Density-matrix bounds for NSN as the N1–S bond stretches, (10e, 9o)

The model geometry is linear, with these bond lengths in Å: each N–S 1.46. From there N1–S is set to r = 1.2, 1.46, 1.8, 2.1, 2.5, 2.9 and 3.7 Å, the pieces moving rigidly. At each point H is the Coulomb Hamiltonian of 10 electrons in the 9 natural orbitals of a ¹A₁ CASSCF/cc-pVDZ solution, with 10 inner orbitals (8 a₁, 1 b₁, 1 b₂) kept full. The orbitals are instead those of ¹B₂ at 3.7 Å. This finite model is defined by its integrals in double precision, and its lower bounds say nothing about the continuum.

Orbitals at 1.46 Å (C2v labels; main atomic weights):
1 (b₁), 2 (b₂): π(N–S); S 3p 62%, N 2p 36%
3 (a₁): σ(N–S); N 2p 72%, S 3p 22%
4 (b₁), 5 (b₂): nonbonding π; N 2p 96%
6 (b₁), 7 (b₂): π*(N–S); N 2p 63%, S 3p 37%
8 (a₁): σ*(N–S); N 2p 56%, S 3s 35%
9 (a₁): σ*(N–S); S 3p 40%, N 2p 25%, non-valence 18%

E(r) is H's lowest singlet eigenvalue, in millihartree (mEh) from −506.174 hartree. The correlation energy will mean its depth below Φ, the closed-shell determinant of these orbitals with most weight in that state (or the lowest, where none has any). How do the lower bounds hold up along this path, and do MP2 or coupled cluster fall below them?

Energy bounds are rounded outwards (lower ones down, upper ones up), and MP2, CCSD and CCSD(T) energies towards E. The bounds' gaps, and the percentages that follow, come from the printed numbers.

⟨H⟩ is linear in the one- and two-electron density matrices (the moments), so its minimum under conditions that every state obeys is a lower bound, here certified in interval arithmetic. The minimizing moments are called the optimum. With annihilators a, occupations n = a†a and their total N, ⟨B†B⟩ ≥ 0 for any linear combination B of monomials aa (D), a†a† (Q) or a†a (G). For aaa (T1) or a†aa (T2), the three-electron terms cancel in ⟨B†B + BB†⟩ ≥ 0. The moments are spin-invariant, and obey the sum rules ⟨X(N − 10)⟩ = ⟨XS_z⟩ = 0 for X = 1 or a†a.

Full CI gives the trial state Ψ, which is numerically exact, so the gaps below are the lower bounds' own slack.
r | state | natural occupations | weight of Φ | correlation energy | E ≤
1.2 Å | ¹A₁ | 1.99 1.99 1.95 1.94 1.94 0.07 0.07 0.05 0.01 | 0.91 | 151 | −28.280
1.46 Å | ¹A₁ | 1.98 1.98 1.94 1.91 1.91 0.11 0.11 0.06 0.01 | 0.87 | 197 | −196.815
1.8 Å | ¹A₁ | 1.97 1.97 1.91 1.84 1.84 0.18 0.18 0.10 0.01 | 0.79 | 248 | −157.75
2.1 Å | ¹A₁ | 1.95 1.95 1.91 1.73 1.73 0.26 0.26 0.18 0.02 | 0.69 | 260 | −108.00
2.5 Å | ¹A₁ | 1.97 1.94 1.94 1.31 1.31 0.63 0.43 0.43 0.03 | 0.37 | 294 | −89.03
2.9 Å | ¹A₁ | 1.97 1.97 1.92 1.15 1.03 0.97 0.88 0.09 0.03 | 0.27 | 326 | −95.22
3.7 Å | ¹B₂ | 1.97 1.97 1.92 1.04 1.00 1.00 0.99 0.09 0.03 | < 0.01 | 381 | −98.12
At 2.5 Å, 2.9 Å and 3.7 Å, Φ is a poor reference. It may lie well above the Hartree–Fock determinant, which would make the relative gaps there look smaller.

Lower bounds, with each gap as a share of the correlation energy:
r | DQ | DQG | DQG+T1 | DQG+T1+T2
1.2 Å | −1135 (733%) | −48.8 (14%) | −40.39 (8.0%) | −29.345 (0.71%)
1.46 Å | −1728 (777%) | −221.9 (13%) | −212.17 (7.8%) | −198.641 (0.93%)
1.8 Å | −2115 (789%) | −192.1 (14%) | −180.0 (9.0%) | −161.98 (1.7%)
2.1 Å | −2311 (847%) | −154.0 (18%) | −135.3 (11%) | −116.22 (3.2%)
2.5 Å | −2497 (819%) | −133.2 (15%) | −109.2 (6.9%) | −98.51 (3.2%)
2.9 Å | −2665 (788%) | −118.2 (7.0%) | −102.84 (2.3%) | −98.81 (1.1%)
3.7 Å | −2813 (713%) | −116.71 (4.9%) | −103.85 (1.5%) | −100.99 (0.75%)
mean seconds | 0.1 | 0.2 | 0.4 | 3.4

Next is the DQG optimum, uncertified. An eigenvalue is the least value of a condition's mean square over B with coefficients of norm 1 (– if above −10⁻⁵). At 2.1 Å, 2.5 Å, 2.9 Å and 3.7 Å another singlet is so close that the optimum may resemble a mixture of states.
r | DQG gap | largest difference from Ψ's occupations | T1 eigenvalue | T2 eigenvalue | gap closed by T1
1.2 Å | 20.52 | 0.025 | −0.0084 | −0.015 | 41%
1.46 Å | 25.085 | 0.035 | −0.013 | −0.021 | 39%
1.8 Å | 34.35 | 0.085 | −0.020 | −0.032 | 35%
2.1 Å | 46.0 | 0.28 | −0.039 | −0.049 | 41%
2.5 Å | 44.17 | 0.19 | −0.055 | −0.10 | 54%
2.9 Å | 22.98 | 0.19 | −0.14 | −0.18 | 67%
3.7 Å | 18.59 | 0.21 | −0.14 | −0.22 | 69%

At 1.46 Å, Ψ has the leading weights |222220000⟩ 0.865, |222111100⟩ 0.025, |222022000⟩ 0.017 (digits are occupations of that point's natural orbitals, in order). The DQG optimum violates T1, for example on orbitals 3 [σ(N–S)] and 8, 9 [σ*(N–S)]. For B = a₉↑a₈↑a₃↑ (braces are anticommutators), {B†, B} = n₃↑n₈↑n₉↑ + (1−n₃↑)(1−n₈↑)(1−n₉↑) = 1 − n₃↑ − n₈↑ − n₉↑ + n₃↑n₈↑ + n₃↑n₉↑ + n₈↑n₉↑ has the mean 0.001 in Ψ, but −0.003 in that optimum. Alone, this inequality gives E ≥ −221.3, closing 2.4% of the gap.

That optimum also violates T2, for example on orbitals 4, 5 [nonbonding π] and 6, 7 [π*(N–S)]. Take B₁ = a†₅↓a₅↑a₄↑ and B₂ = a†₆↓a₇↑a₅↑.
rounded mean of | Ψ | DQG
{B₁†, B₁} = n₄↑n₅↑(1−n₅↓) + (1−n₄↑)(1−n₅↑)n₅↓ = n₅↓ + n₄↑n₅↑ − n₄↑n₅↓ − n₅↑n₅↓ | 0.019 | 0.015
{B₂†, B₂} = n₅↑(1−n₆↓)n₇↑ + (1−n₅↑)n₆↓(1−n₇↑) | 0.007 | 0.000
{B₁†, B₂} = −[n₅↑ + (1−n₅↑)]a†₄↑a†₆↓a₇↑a₅↓ = −a†₄↑a†₆↓a₇↑a₅↓ | 0.002 | 0.010
In the last column B₂ has a mean square of about zero, which by Cauchy–Schwarz leaves no room for such a cross term. For B = B₁ − 2B₂, ⟨B†B + BB†⟩ = 0.015 + 4×0.000 − 4×0.010 = −0.025, against 0.039 in Ψ. Alone, this 2×2 block gains next to nothing.

At 2.1 Å, where the DQG gap is largest in mEh, Ψ has the leading weights |222220000⟩ 0.695, |222111100⟩ 0.052, |222022000⟩ 0.033. The DQG optimum violates T1, for example on orbitals 1 [π(N2–S)], 4 [mixed π] and 6 [π*(N–S)]. For B = a₆↑a₄↑a₁↑, {B†, B} = n₁↑n₄↑n₆↑ + (1−n₁↑)(1−n₄↑)(1−n₆↑) = 1 − n₁↑ − n₄↑ − n₆↑ + n₁↑n₄↑ + n₁↑n₆↑ + n₄↑n₆↑ has the mean 0.005 in Ψ, but −0.014 in that optimum. Alone, this inequality gives E ≥ −153.8, closing 0.4% of the gap.

That optimum also violates T2, for example on orbitals 1, 2 [π(N2–S)], 5 [mixed π] and 6, 7 [π*(N–S)]. Take B₁ = a†₁↑a₅↑a₂↑ and B₂ = a†₆↑a₇↑a₅↑.
rounded mean of | Ψ | DQG
{B₁†, B₁} = (1−n₁↑)n₂↑n₅↑ + n₁↑(1−n₂↑)(1−n₅↑) = n₁↑ − n₁↑n₂↑ − n₁↑n₅↑ + n₂↑n₅↑ | 0.016 | 0.034
{B₂†, B₂} = n₅↑(1−n₆↑)n₇↑ + (1−n₅↑)n₆↑(1−n₇↑) | 0.026 | 0.000
{B₁†, B₂} = −[n₅↑ + (1−n₅↑)]a†₂↑a†₆↑a₇↑a₁↑ = −a†₂↑a†₆↑a₇↑a₁↑ | −0.013 | −0.028
In the last column B₂ has a mean square of about zero, which by Cauchy–Schwarz leaves no room for such a cross term. For B = B₁ + B₂, ⟨B†B + BB†⟩ = 0.034 + 0.000 − 2×0.028 = −0.022, against 0.016 in Ψ. Alone, this 2×2 block gives E ≥ −153.8, closing 0.4% of the gap.

At 3.7 Å, Ψ has the leading weights |222111100⟩ 0.405, |222211000⟩ 0.271, |222011200⟩ 0.255. The DQG optimum violates T1, for example on orbitals 5 [N1 2pσ] and 6 [N1 2pπ]. For B = a₆↓a₆↑a₅↑, {B†, B} = n₅↑n₆↑n₆↓ + (1−n₅↑)(1−n₆↑)(1−n₆↓) = 1 − n₅↑ − n₆↑ − n₆↓ + n₅↑n₆↑ + n₅↑n₆↓ + n₆↑n₆↓ has the rounded mean 0.000 in Ψ, but −0.075 in that optimum. Alone, this inequality, the better of two tried, gives E ≥ −116.60, closing 0.6% of the gap.

MP2, CCSD (iterated from the CISD amplitudes) and CCSD(T) are floating-point values for the same H, on the restricted Hartree–Fock solution that Φ relaxes to. A value below a lower bound is marked with the first rung that shows it. A – means that the method was not run, the reference being too poor, or did not converge. A ? means that the printed bounds do not decide. Unmarked values lie above E.
r | HOMO–LUMO gap (hartree) | MP2 | CCSD | CCSD(T)
1.2 Å | 0.63 | −27.86 | −21.4 | −26.73
1.46 Å | 0.56 | −210.6 < DQG+T1+T2 | −184.3 | −194.1
1.8 Å | 0.43 | −161.3 ? | −136.1 | −154.5
2.1 Å | 0.33 | −68.9 | −76.2 | −98.7
2.5 Å | 0.24 | −10.8 | −66.8 | −90.47 ?
2.9 Å | 0.19 | −0.3 | −77.7 | −108.0 < DQG+T1
3.7 Å | – | – | – | –
MP2 is below this H's exact energy at 1.46 Å, by at least −198.641 − (−210.6) = 11.959 mEh (6.1% of the correlation energy). CCSD(T) is below this H's exact energy at 2.9 Å, by at least −98.81 − (−108.0) = 9.19 mEh (2.8% of the correlation energy).

One point's lower bound and another's upper bound enclose E(3.7 Å) − E(1.46 Å), which the trial energies put at 98.695.
conditions | at least | at most | width over that
DQG | −116.71 − (−196.815) = 80.105 | −98.12 − (−221.9) = 123.78 | 44%
DQG+T1 | −103.85 − (−196.815) = 92.965 | −98.12 − (−212.17) = 114.05 | 21%
DQG+T1+T2 | −100.99 − (−196.815) = 95.825 | −98.12 − (−198.641) = 100.521 | 4.8%
DQG proves that 1.46 Å is the lowest of these points in this orbital space, whereas DQ cannot rule out 1.2 Å, 1.8 Å, 2.1 Å, 2.5 Å, 2.9 Å or 3.7 Å.